Raising a lower bound with batches of operators: three empty orbitals and three lone pairs of ZnS at 3.20 Å

ZnS, with its nuclei 3.20 Å apart along z. We keep 6 electrons in 6 localized RHF/def2-TZVP orbitals, and freeze the other 40. Filled in the mean field: 1 = s(Zn), 2 = px(S), 3 = py(S). Empty: 4 = px(Zn), 5 = py(Zn), 6 = pz(S).

Let a_p and b_p remove an up and a down electron from orbital p, and E_pq = a_p†a_q + b_p†b_q. Then H = Σ h_pq E_pq + ½ Σ (pq|rs) (E_pq E_rs − δ_qr E_ps) is defined by these rounded integrals, with h_pq = h_qp and (pq|rs) = (qp|rs) = (rs|pq). Any others are set to zero. That can drop small repulsion integrals, apart from their mean field, which we add to h. With that and the rounding, this H is only a model of the active space. Energies are in millihartree.
h11 = −1383, h22 = −1999, h33 = −1999, h44 = −1022, h55 = −1022, h66 = −1944, h16 = 254, h24 = 61, h35 = 61
(11|11) = 301, (11|22) = 190, (11|33) = 190, (11|44) = 271, (11|55) = 271, (11|66) = 217, (22|22) = 461, (22|33) = 411, (22|44) = 153, (22|55) = 151, (22|66) = 399, (33|33) = 461, (33|44) = 151, (33|55) = 153, (33|66) = 399, (44|44) = 278, (44|55) = 247, (44|66) = 171, (55|55) = 278, (55|66) = 171, (66|66) = 433
(12|12) = 4, (13|13) = 4, (14|14) = 54, (15|15) = 54, (16|16) = 43, (23|23) = 25, (24|24) = 3, (26|26) = 24, (35|35) = 3, (36|36) = 24, (45|45) = 16, (46|46) = 8, (56|56) = 8
(11|16) = 32, (11|24) = 6, (11|35) = 6, (22|16) = −76, (22|24) = −26, (22|35) = −22, (33|16) = −76, (33|24) = −22, (33|35) = −26, (44|16) = 40, (44|24) = 8, (44|35) = 6, (55|16) = 40, (55|24) = 6, (55|35) = 8, (66|16) = −78, (66|24) = −19, (66|35) = −19
(12|14) = 5, (12|26) = −8, (12|46) = 2, (13|15) = 5, (13|36) = −8, (13|56) = 2, (14|46) = 19, (15|56) = 19, (16|24) = 9, (16|35) = 9, (23|25) = −2, (23|34) = −2, (24|35) = 3, (26|46) = −2, (36|56) = −2

E₀ is the lowest energy of this finite-basis H for 6 electrons with total spin 0. ⟨H⟩ is linear in the moments γ_pq = ⟨E_pq⟩ and Γ(pq|rs) = ⟨E_pq E_rs⟩ − δ_qr γ_ps, the spin-free one- and two-electron reduced density matrices (RDMs). As H is real, we can take the state to be real, with γ_pq = γ_qp and Γ(pq|rs) = Γ(rs|pq) = Γ(qp|sr). Minimizing ⟨H⟩ over all values of the moments that meet a chosen set of necessary conditions is a semidefinite program, and gives a lower bound (the variational 2-RDM method, or bootstrap).

Our operators are the excitations E_pq, the triplet excitations M_pq = √6 b_p†a_q, the singlet pairs S_pq = b_q a_p + b_p a_q, the triplet pairs T_pq = √6 a_q a_p, the hole pairs S† and T†, and c_p = √2 a_p and c†. The square roots only clear fractions. Averaging a state over all directions of its spin leaves γ and Γ unchanged, so we always do so, for trial states too. Then γ and Γ determine the averages of our operators' products.

The N-representability conditions that we impose are:
- Sum rules, two for the number of electrons and one for the total spin: Σ γ_pp = 6, Σ_r Γ(pq|rr) = 5γ_pq and Σ_r Γ(pr|rq) = −γ_pq.
- Box bounds: 0 ≤ γ_pp ≤ 2, 0 ≤ Γ(pp|qq) ≤ 4, and any other γ is within ±1 and Γ within ±2.
- ⟨A†A⟩ ≥ 0 for each single operator A above.
- The square O†O has ⟨O†O⟩ ≥ 0 for every real combination O of the operators in a chosen basis, so that their moment matrix ⟨A†B⟩ is positive semidefinite. It has a block for each type of operator, and the constant 1 counts as type E. Complete blocks give the P (S, T), Q (S†, T†) and G (E, M) conditions.

This H is small enough to diagonalize, so we do that first. To make a trial state, we take the main kets of the exact lowest state, and optimize and round their amplitudes. This trial state, which we don't normalize, gives an upper bound. In its kets, pq creates the singlet pair a_p†b_q† + a_q†b_p†, and pp creates a_p†b_p†.
ψ = 50|11 22 33⟩ − 11|11 22 66⟩ − 11|11 33 66⟩ − 6|22 33 44⟩ − 6|22 33 55⟩ − 3|16 22 35⟩ − 3|16 24 33⟩ − 3|22 33 66⟩ + 2|11 22 35⟩ + 2|11 24 33⟩ + 2|22 55 66⟩ + 2|33 44 66⟩ − |14 26 33⟩ − |15 22 36⟩ + |22 44 66⟩ + |33 55 66⟩
Its energy is U ≈ −6471.074, and its correlation energy, counted from its first ket, is 30. The orbitals hold 1.92, 1.90, 1.90, 0.04, 0.04 and 0.20 electrons. By the gap we mean U minus the lower bound, and by a gain or loss a rise or fall of the lower bound. We also solve with complete blocks beforehand, and use that bound and E₀ to judge our progress and decide when to stop.

We start from the 111 operators that come nearest to annihilating ψ, and add 6 by a quick search that, after each solve, takes the candidate with the highest estimated gain per operator. That gives this basis:
Block E: all but the constant, E33, E41, E42, E43, E51, E52, E62 and E63
Block M: all but M41, M42, M43, M51, M52, M53, M61, M62 and M63
Block S: all but S12, S13, S22, S23 and S33
Block S†: all but S44†, S45†, S46†, S55† and S56†
Block T: all but T12, T13 and T23
Block T†: all but T45†, T46† and T56†
Block c: c4, c5, c6
Block c†: c1†, c2†, c3†
The bound is then −6544.4.

For a large molecule, one solve for each operator is too slow, so here we add batches of up to 7. A candidate is an operator or small group that would give its block a negative eigenvalue at the minimizer, and its square is that of the lowest eigenvector. In each round we shortlist up to 80 candidates, by cheap estimates that use ψ. Choices are made before rounding, and ties or very near ties are broken arbitrarily. Gains, losses and computed bounds follow from the rounded gaps, so a very small gain or loss shows as zero. Moments, matrix entries, weights and other diagnostics are each rounded from unrounded values, so they can disagree in the last digits, or show as zero when small. Numbers are computed in floating point unless they are called proved. Proved bounds are rounded outwards, and the windows between them come from the printed numbers, as do percentages. By the minimizer we mean the optimal moments, taken near their analytic centre if they aren't unique.

If a square averages to −v at the minimizer, forcing it up to zero should raise the bound by about kv²/2, where k is its stiffness. A new operator often gains more than that, since it allows other squares too. One extra solve gives the stiffness of every square: 1/k = gᵀ(∇²Φ)⁻¹g, where g is the gradient of that average with respect to the independent moments, and Φ = −μ Σ log det is the interior-point solver's barrier, summed over the blocks and scalar inequalities, at the central path's point with μ = gap/200.

Candidates can overlap, if they push the minimizer the same way. With C_ij = g_iᵀ(∇²Φ)⁻¹g_j, the overlap of two is C_ij/√(C_ii C_jj), and a batch's joint estimate is the maximum of w·v − wᵀCw/2 over weights w ≥ 0. We fill batches in several ways: by violation per operator, by estimate per operator, by whatever adds most to the joint estimate per operator, and by estimate within each of the two most promising blocks, if that gives a full batch that is new. To offset the factors √6, we divide the violations in blocks M, T and T† by 3 before comparing them. We then solve again for each batch and keep the best. The gains of single candidates and pairs are shown only for comparison, and the pairs are mostly those with the lowest and highest overlaps.

The dual solution is a certificate: it writes ⟨H⟩ as the bound plus nonnegative terms, such as weighted squares. A term's slack is its value in ψ, so the slacks add up to the gap and show where the bound, or ψ, falls short. In a tight certificate, an operator's square can therefore have a large weight only if the operator nearly annihilates ψ. A certificate's split into squares isn't unique, so squares that we quote in different places can come from different splits.

Round 1. The gap is 73.3.
Slack in each block or other part of the certificate, leaving out any that rounds to zero: box bounds 6, E 29, M 9, S 22, S† 6, T† 1.
The off-diagonal moments that lower the minimizer's energy most, relative to ψ, are γ16 = −0.14 (−0.01 in ψ; coefficient 508 in ⟨H⟩, counting every term with this moment), Γ(16|33) = 0.25 (−0.02 in ψ; coefficient −152 in ⟨H⟩) and Γ(22|35) = 0.84 (0.14 in ψ; coefficient −44 in ⟨H⟩).
The candidates in any of the batches:
add | lowest eigenvector of the enlarged matrix | eigenvalue −v | eigenvector's square in ψ | k | kv²/2 | gain
1 | 0.5 E44 + 0.3 E16 + 0.3 E11 − 0.6 + … | −0.15 | 0.091 | 1500 | 17 | 49.3
E33 | 0.6 E33 − 0.4 E44 − 0.4 E11 − 0.3 E16 + … | −0.91 | 0.39 | 90 | 37 | 49.3
E41 | 0.6 E14 + 0.6 E21 − 0.3 E64 + 0.3 E41 + … | −0.086 | 0.13 | 7.4 | <0.1 | 0.3
E42 | 0.8 E24 + 0.6 E42 + 0.1 E61 + 0.1 E16 + … | −1.1 | 0.58 | 15 | 9.1 | 5.4
E51 | 0.7 E15 + 0.5 E65 + 0.3 E51 + 0.3 E31 + … | −0.086 | 0.12 | 26 | 0.1 | 0.5
E62 | 0.7 E26 − 0.5 E64 − 0.4 E12 + 0.4 E62 + … | −0.15 | 0.075 | 48 | 0.5 | 1.3
E63 | 0.8 E65 + 0.3 E13 − 0.3 E63 + 0.2 E15 + … | −0.11 | 0.11 | 7.2 | <0.1 | 0.3
M42 | 0.8 M24 − 0.6 M42 − 0.05 M22 + 0.05 M44 + … | −3.8 | 1.9 | 2.2 | 16 | 4.7
S13 | 0.7 S56 + 0.5 S13 − 0.4 S15 − 0.3 S36 | −0.30 | 0.36 | 0.37 | <0.1 | 1.7
S22 | 0.8 S44 + 0.6 S22 + 0.1 S11 + 0.1 S66 + … | −2.6 | 1.1 | 4.3 | 15 | 6.0
S33 | 0.6 S33 − 0.6 S35 − 0.4 S55 + 0.2 S66 + … | −0.43 | 1.3 | 3.1 | 0.3 | 1.0
S44† | 0.8 S22† + 0.6 S44† + 0.2 S11† + 0.1 S66† + … | −2.7 | 1.2 | 6.1 | 22 | 9.0
S55† | 0.7 S11† − 0.4 S33† + 0.4 S16† + 0.3 S55† + … | −0.26 | 0.24 | 10 | 0.3 | 4.0
T23 | T45 − 0.2 T25 + 0.2 T23 − 0.1 T34 | −0.022 | 0.13 | 1.9 | <0.1 | 0.0
T46† | 0.6 T26† + 0.5 T14† − 0.5 T12† + 0.2 T46† | −0.030 | 0.17 | 3.2 | <0.1 | 0.0
T56† | 0.9 T36† + 0.3 T56† + 0.2 T15† + 0.1 T13† | −0.29 | 0.47 | 16 | 0.7 | 1.5
Some pairs of them:
one | other | overlap | gain from both
E41 | S44† | −0.01 | 9.0
E51 | E63 | 0.89 | 0.7
E63 | S13 | −0.87 | 2.2
S13 | T56† | 0.83 | 3.1
The batches:
filled by | candidates | sum of estimates | joint estimate | gain
most violated | S44†; S22; M42; E42; E33; S33; S13 | 99.4 | 61 | 59.1
highest estimates | E33; S44†; M42; 1; S22; E42; T56† | 116.8 | 62 | 58.4
best joint estimate | E33; M42; S22; S55†; E62; T46†; T23 | 68.8 | 66 | 57.2
block E only | E33; 1; E42; E62; E51; E63; E41 | 63.7 | 51 | 59.2
We keep the constant, E33, E41, E42, E51, E62 and E63. The sum E22 + E33 + E66 counts the electrons in px(S), py(S) and pz(S) together, and that number fluctuates much less than its parts: its variance is 0.018 in ψ, against 0.18 for E33 alone. The new certificate has E33 in the square of E33 + E22 + 0.97 E66 − 3.94 + …, with weight 120.

Round 2. The gap is 14.14.
Slack by part: E 7.5, M 1.7, S 2.7, S† 2.2.
Terms with most slack, taking at most one from each block: the square of E22 + E33 + 0.96 E66 − 3.94 + … with weight 120 has 4.9; the square of S44 + S55 + 0.39 S11 + 0.29 S16 + … with weight 26 has 2.5.
The candidates in any of the batches:
add | eigenvector | −v | in ψ | k | kv²/2 | gain
M41 | 0.6 M64 − 0.6 M14 + 0.3 M12 + 0.1 M41 + … | −0.048 | 0.12 | 97 | 0.11 | 0.33
M41, M62 | 0.7 M14 + 0.6 M26 − 0.2 M62 − 0.2 M41 + … | −0.14 | 0.022 | 22 | 0.22 | 0.49
M42 | 0.7 M44 − 0.3 M66 + 0.3 M22 − 0.024 M42 + … | −0.0016 | 0.012 | 39 | <0.01 | 0.00
M51 | 0.6 M65 − 0.6 M15 + 0.3 M13 + 0.1 M51 + … | −0.048 | 0.12 | 97 | 0.11 | 0.33
M53 | 0.7 M55 − 0.3 M66 + 0.3 M33 − 0.024 M53 + … | −0.0016 | 0.012 | 39 | <0.01 | 0.00
M61 | 0.7 M16 + 0.3 M24 + 0.3 M35 − 0.2 M61 + … | −0.036 | 0.078 | 34 | 0.02 | 0.02
M62 | 0.6 M26 + 0.5 M21 + 0.4 M64 − 0.2 M62 + … | −0.041 | 0.13 | 37 | 0.03 | 0.09
M63 | 0.6 M36 + 0.5 M31 + 0.4 M65 − 0.2 M63 + … | −0.041 | 0.13 | 37 | 0.03 | 0.09
S22 | 0.8 S44 + 0.4 S66 + 0.2 S11 + 0.1 S22 + … | −0.020 | 0.072 | 2.9 | <0.01 | 0.03
S22, S33 | 0.8 S66 + 0.3 S44 + 0.3 S55 + 0.2 S11 + … | −0.077 | 0.077 | 0.37 | <0.01 | 0.17
S33 | 0.8 S55 + 0.4 S66 + 0.2 S11 + 0.1 S33 + … | −0.020 | 0.072 | 2.9 | <0.01 | 0.03
S44† | 0.9 S11† + 0.2 S16† + 0.2 S66† + 0.1 S44† + … | −0.076 | 0.10 | 67 | 0.19 | 1.15
S55† | 0.9 S11† + 0.2 S16† + 0.2 S66† + 0.1 S55† + … | −0.076 | 0.10 | 67 | 0.19 | 1.15
Some pairs of them:
one | other | overlap | gain from both
M42 | M53 | 0.37 | 0.01
M53 | M61 | 0.11 | 0.04
M61 | M63 | 0.26 | 0.11
S22 | S55† | −0.90 | 1.18
The batches:
filled by | candidates | sum of estimates | joint estimate | gain
most violated | S44†; S55†; S22, S33; M41, M62; M51 | 0.71 | 2.6 | 4.77
highest estimates | S44†; S55†; M41; M51; M62; M63; M61 | 0.68 | 0.64 | 4.96
best joint estimate | S44†; S33; M51; M41, M62; S55†; S22 | 0.71 | 2.1 | 4.77
block M only | M41; M51; M62; M63; M61; M42; M53 | 0.30 | 0.25 | 1.32
We keep M41, M51, M61, M62, M63, S44† and S55†. To see why M14 and M41 go together, note that M14|22 33 44⟩ = −M41|11 22 33⟩. These kets have amplitudes −6 and 50 in ψ, so they cancel in M14 − 0.12 M41. Its square averages to 0.021 in ψ, against 0.10 for M14 alone. The new certificate has M41 in the square of M14 + 0.76 M26 − 0.66 M64 − 0.19 M41 + …, with weight 3.9.

Round 3. The gap is 9.18.
Slack by part: E 5.0, M 0.9, S 1.7, S† 1.6.
Terms with most slack: the square of E22 + E33 + 0.98 E66 − 4.17 + … with weight 122 has 2.9; the square of S11† + 0.25 S16† + 0.18 S66† + 0.14 S44† + … with weight 32 has 1.4; the square of S44 + S55 + 0.35 S16 + 0.34 S11 + … with weight 23 has 1.2.
The candidates in any of the batches:
add | eigenvector | −v | in ψ | k | kv²/2 | gain
M43 | M25 − 0.2 M34 + 0.1 M45 − 0.09 M43 + … | −0.037 | 0.044 | 0.72 | <0.01 | 0.00
M52 | M34 − 0.2 M25 + 0.1 M54 − 0.09 M52 + … | −0.037 | 0.044 | 0.72 | <0.01 | 0.00
S12 | S14 − 0.09 S26 − 0.07 S12 − 0.03 S46 | −0.0055 | 0.0026 | 3700 | 0.06 | 0.14
S13 | S15 − 0.09 S36 − 0.07 S13 − 0.03 S56 | −0.0055 | 0.0026 | 3700 | 0.06 | 0.14
S22 | 0.9 S44 − 0.3 S24 + 0.2 S66 + 0.08 S22 + … | −0.010 | 0.026 | 250 | 0.01 | 0.06
S23 | S45 + 0.1 S23 − 0.1 S25 − 0.1 S34 | −0.028 | 0.029 | 0.33 | <0.01 | 0.00
S33 | 0.9 S55 − 0.3 S35 + 0.2 S66 + 0.08 S33 + … | −0.010 | 0.026 | 250 | 0.01 | 0.06
S45† | S23† + 0.1 S45† + 0.08 S25† + 0.08 S34† | −0.026 | 0.027 | 0.39 | <0.01 | 0.00
T12 | T14 + 0.2 T26 − 0.09 T12 + 0.05 T46 | −0.021 | 0.041 | 210 | 0.05 | 0.11
T13 | T15 + 0.2 T36 − 0.09 T13 + 0.05 T56 | −0.021 | 0.041 | 210 | 0.05 | 0.11
T46† | 0.9 T26† + 0.3 T14† + 0.09 T46† − 0.05 T12† | −0.034 | 0.036 | 86 | 0.05 | 0.10
T56† | 0.9 T36† + 0.3 T15† + 0.09 T56† − 0.05 T13† | −0.034 | 0.036 | 86 | 0.05 | 0.10
Some pairs of them:
one | other | overlap | gain from both
M43 | S23 | 1.00 | 0.03
S23 | S45† | 1.00 | 0.00
T46† | T56† | −0.61 | 0.38
The batches:
filled by | candidates | sum of estimates | joint estimate | gain
most violated | S23; S45†; M43; M52; T46†; T56†; S22 | 0.11 | 0.26 | 0.53
highest estimates | S12; S13; T46†; T56†; T12; T13; S22 | 0.33 | 0.30 | 0.68
best joint estimate | S12; S13; T46†; T56†; S22; S33; M43 | 0.24 | 0.30 | 0.75
We keep M43, S12, S13, S22, S33, T46† and T56†.

With 21 operators added, the bound is −6479.50 and the gap is 8.43. We stop here, because little is left to gain in this way.

Gains from completing one block: E → 0.15; M → 0.11; S → 0.02; S† → 0.03; T → 0.35; T† → 0.36.
Completing every block, which gives all of P, Q and G, would leave a gap of 7.78. Adding the T1 and T2 conditions as well, ⟨O†O + OO†⟩ ≥ 0 for every cubic O, would leave 1.691.

Call an orbital full if it holds over 1.5 electrons in ψ, empty if under 0.5, and otherwise half-full. This is what the bound loses when a whole class of operators is taken out of the basis, leaving aside the constant and any linear operators:
block | takes electrons from | puts them into | operators | loss
E | full | full | 9 | 252.5
E | empty | full | 9 | 123.5
E | full | empty | 7 | 25.3
E | empty | empty | 9 | 226.8
M | full | full | 9 | 0.69
M | empty | full | 9 | 2.05
M | full | empty | 6 | 1.88
M | empty | empty | 9 | 0.66
S | full, full | – | 5 | 9.08
S | empty, full | – | 9 | 4.13
S | empty, empty | – | 6 | 9.59
S† | – | full, full | 6 | 16.51
S† | – | empty, full | 9 | 3.77
S† | – | empty, empty | 3 | 14.70
T | empty, full | – | 9 | 0.01
T | empty, empty | – | 3 | 0.01
T† | – | full, full | 3 | 0.01
T† | – | empty, full | 9 | 0.24
T† | – | empty, empty | 2 | 0.22

The sum-of-squares certificate for the conditions that we chose, rounded to rational numbers and verified in exact arithmetic, proves E₀ ≥ −6479.51. These are some of its main squares:
weight | operator | slack
119 | E22 + E33 + 0.98 E66 − 4.16 + … | 2.9
38 | S55 + 0.19 S16 + 0.18 S11 + 0.09 S44 + … | 0.6
38 | S44 + 0.17 S16 + 0.17 S11 + 0.07 S66 + … | 0.5
32 | S11† + 0.34 S16† + 0.15 S66† + 0.14 S44† + … | 1.2
12 | S22† + 0.52 S33† + 0.36 S66† − 0.36 S16† + … | 0.1
9.0 | S33† − 0.24 S16† + 0.24 S66† − 0.2 S35† + … | 0.1
The sum E22 + E33 + E66 counts the electrons in px(S), py(S) and pz(S) together, and that number fluctuates much less than its parts: its variance is 0.018 in ψ, against 0.18 for E22 alone.
Note that S55|22 33 55⟩ = S11|11 22 33⟩. These kets have amplitudes −6 and 50 in ψ, so they cancel in S55 + 0.12 S11. Its square averages to 0.0011 in ψ, against 0.056 for S55 alone.
Note that S44|22 33 44⟩ = S11|11 22 33⟩. These kets have amplitudes −6 and 50 in ψ, so they cancel in S44 + 0.12 S11. Its square averages to 0.0011 in ψ, against 0.056 for S44 alone.

With the trial state, we have proved −6479.51 ≤ E₀ ≤ −6471.07, a window of 8.44, or 28% of ψ's correlation energy. Our earlier diagonalization gave E₀ ≈ −6472.27, so the lower bound is off by 7.24 and the upper by 1.20.